Bound states of a waveguide junction with three leads

· · ↑ · ·
· A B · ↑
· · C D E
F G H · ↓
· I · · ·

A to I are unit squares. Each arrow continues its row or column to infinity. With hard walls, bound the eigenvalues λₙ of −∇² below the continuum.

Bounds are rounded outwards (lower ones down, upper ones up). Gaps and binding energies come from the printed numbers.

The leads are 1 wide, so the continuum's edge is π² = 9.869604. Cutting off the leads and separating these pieces, with Neumann conditions on all sides that aren't entirely wall, can only lower any level that lies below the edge:

piece | size | hard on | levels/π²
AB | 2×1 | left, right | (1/2)² + 0 = 1/4; too high: 1 + 0 = 1
CDE | 3×1 | left, right | (1/3)² + 0 = 1/9; (2/3)² + 0 = 4/9; too high: 1 + 0 = 1
F | 1×1 | left, bottom, top | too high: (1/2)² + 1 = 5/4
GI | 1×2 | bottom, top | 0 + (1/2)² = 1/4; too high: 0 + 1 = 1
H | 1×1 | right, bottom | (1/2)² + (1/2)² = 1/2; too high: (1/2)² + (3/2)² = 5/2

With five values below 1, at most five levels lie there. Hard walls around CDE give 10/9, too high to show binding.

Cut each lead off. A hard wall at the cut raises the levels. A Robin wall with the coefficient κ = √(t − ε), where t is that lead's threshold, can only lower any level that lies below the energy ε. With ε at the edge, finite elements (Lehmann–Goerisch from below, Ritz from above) bracket the count:

lead kept, in widths | Robin levels ≥ | hard levels ≤ | count | time
0 | 6.103, 6.692, 7.701, 9.111, 12.37 | 7.219, 8.244, 10.61 | 2 to 4 | 0.3 s
1/2 | 6.935, 7.641, 7.887, 9.265, 12.05 | 7.055, 8.005, 8.602, 9.764, 12.52 | 4 | 0.3 s
3/2 | 6.996, 7.899, 8.021, 9.357, 10.44 | 7.002, 7.919, 8.071, 9.453, 12.19 | 4 | 0.3 s

Putting ε at each level gives the lower bounds below, and trial tails that decay at the rate κ give the upper ones. Binding is the edge minus the upper bound.

n | κ | lower | upper | binding/edge | gap/binding
1 | 1.694 | 6.99874 | 6.99919 | 29.1% | 0.016%
2 | 1.399 | 7.90956 | 7.90981 | 19.9% | 0.013%
3 | 1.35 | 8.04462 | 8.04489 | 18.5% | 0.015%
4 | 0.6869 | 9.39735 | 9.39759 | 4.78% | 0.051%

So exactly four levels lie below the edge. The maps give the trial probabilities in percent (uncertified), with the sign of ψ, or ± where both signs matter.

n = 1, with 3% in the leads:
 ·  3 21  ·  ·
 ·  · 36  9  3
 1  9 13  ·  ·
 ·  2  ·  ·  ·

n = 2, with 7% in the leads:
  ·  −1  −6   ·   ·
  ·   ·  ±2  −5 −17
 +5 +39 +10   ·   ·
  ·  +8   ·   ·   ·

n = 3, with 19% in the leads:
  ·  −4 −18   ·   ·
  ·   ·  −3  +8 +39
 +1  +6  +1   ·   ·
  ·  +1   ·   ·   ·

n = 4, with 19% in the leads:
  ·  −6 −19   ·   ·
  ·   · +24  +6  −3
 −3 −11  +6   ·   ·
  ·  −3   ·   ·   ·